Thermal correlation of the spin-½ XY ferromagnet on the square-centred square–octagon lattice at T = 8

The infinite square-centred square–octagon lattice has sites A to E in each cell (x,y). The bonds are A–B, A–C, A–D, A–E(0,−1), B–C, B–D(−1,0), B–E, C–D, C–E, D–E and their translates, where a bare letter means cell 0. Each site has Pauli matrices X, Y, Z, and H is the sum of −XᵢXⱼ − YᵢYⱼ over bonds. Bound ⟨X₁X₂⟩, where spin 1 is on A and spin 2 is on B, in any equilibrium state at temperature T = 8 that has all of H's symmetries.

Bounds are rounded outwards (lower ones down, upper ones up), unless marked "about". Gaps come from the printed numbers.

In equilibrium no local operator a can lower the free energy, which gives the energy–entropy balance ⟨a†[H,a]⟩/T ≥ ⟨a†a⟩ ln(⟨a†a⟩/⟨aa†⟩). The right side is convex, and so at least its tangent (1 + t)⟨a†a⟩ − c⟨aa†⟩ whenever c ≥ eᵗ.

Number the nearby sites 3 = C, 4 = D, 5 = E(0,−1), 6 = D(−1,0), 7 = E. Then [H, X₁] = 2iZ₁Y₂ + 2iZ₁Y₃ + 2iZ₁Y₄ + 2iZ₁Y₅ and [H, Z₁] = 2iY₁X₂ − 2iX₁Y₂ + 2iY₁X₃ − 2iX₁Y₃ + 2iY₁X₄ − 2iX₁Y₄ + 2iY₁X₅ − 2iX₁Y₅, and so on. Symmetry, with complex conjugation, reduces the averages needed below to m₁ = ⟨X₁X₂⟩, m₂ = ⟨Z₁Z₂⟩, m₃ = ⟨X₁X₃⟩, m₄ = ⟨X₁X₅⟩, m₅ = ⟨X₂X₅⟩ and m₆ = ⟨X₂X₄⟩. Each inequality is scaled to whole numbers.

For a lower bound:
a = X₂ + X₁ − iY₁Z₂ − iZ₁Y₂ has ⟨a†a⟩ = 4 + 4m₂, ⟨aa†⟩ = 4 + 8m₁ − 4m₂ and ⟨a†[H,a]⟩ = −8 + 16m₁ − 8m₂ + 16m₃ + 16m₄, and with t = 1/2, c = 5/3 gives −1 + 46m₁ − 41m₂ + 6m₃ + 6m₄ ≥ 0.
a = Z₂ − iX₁Y₂ + iY₁X₂ − Z₁ has ⟨a†a⟩ = 4 − 8m₁ − 4m₂, ⟨aa†⟩ = 4 + 8m₁ − 4m₂ and ⟨a†[H,a]⟩ = −16 + 48m₁ + 16m₂ + 16m₄ − 16m₅ − 16m₆, and with t = 1/2, c = 5/3 gives −2 + 47m₁ + 2m₂ + 3m₄ − 3m₅ − 3m₆ ≥ 0.
The positive operator (1 + X₂X₅)(1 − X₁X₅) gives 1 − m₁ − m₄ + m₅ ≥ 0.
Added with weights 1, 17, 50, these make 15 + 795m₁ − 7m₂ + 6m₃ + 7m₄ − m₅ − 51m₆ ≥ 0. As no m exceeds 1 in size, m₁ ≥ −29/265, about −0.109.

For an upper bound:
a = X₂ + X₁ + iY₁Z₂ + iZ₁Y₂ has ⟨a†a⟩ = 4 + 8m₁ − 4m₂, ⟨aa†⟩ = 4 + 4m₂ and ⟨a†[H,a]⟩ = 8 + 32m₁ − 8m₂ + 32m₃ + 16m₄ + 16m₅ + 16m₆, and with t = 3/2, c = 9/2 gives 9 − 16m₁ + 27m₂ + 4m₃ + 2m₄ + 2m₅ + 2m₆ ≥ 0.
a = Z₂ + iX₁Y₂ − iY₁X₂ − Z₁ has ⟨a†a⟩ = 4 + 8m₁ − 4m₂, ⟨aa†⟩ = 4 − 8m₁ − 4m₂ and ⟨a†[H,a]⟩ = 16 + 48m₁ − 16m₂ + 32m₃ + 16m₄ + 16m₅ + 16m₆, and with t = 3/2, c = 9/2 gives 5 − 25m₁ − 5m₂ + 2m₃ + m₄ + m₅ + m₆ ≥ 0.
Added with weights 1, 6, these make 39 − 166m₁ − 3m₂ + 16m₃ + 8m₄ + 8m₅ + 8m₆ ≥ 0. As no m exceeds 1 in size, m₁ ≤ 41/83, about 0.494.

Imposing this for every a on k connected sites, at 12 equally spaced t up to ±0.6875, with stationarity and positive density matrices on k + 1 sites, is a semidefinite program. Gaps are relative to a 14-site cluster's uncertified 0.14.
k | shapes of k sites | unknown averages | m₁ ≥ | m₁ ≤ | gap | time
1 | 2 | 6 | −1.000 | 1.000 | 1429% | 0.2 s
2 | 3 | 12 | 0.031 | 0.275 | 174% | 0.4 s
3 | 5 | 126 | 0.080 | 0.227 | 105% | 3 s

At k = 3, the range is [−0.708, 0.708] without the balance inequalities, [0.076, 0.633] with only the negative t, [0.070, 0.228] with only the positive t, and [0.079, 0.248] with four t up to ±0.5625. Leaving out stationarity changes neither end by as much as 0.001. At other temperatures, with the t spaced to suit, it is [0.029, 0.036] at T = 32, [0.052, 0.083] at T = 16, [0.093, 0.631] at T = 4 and [0.105, 0.671] at T = 2.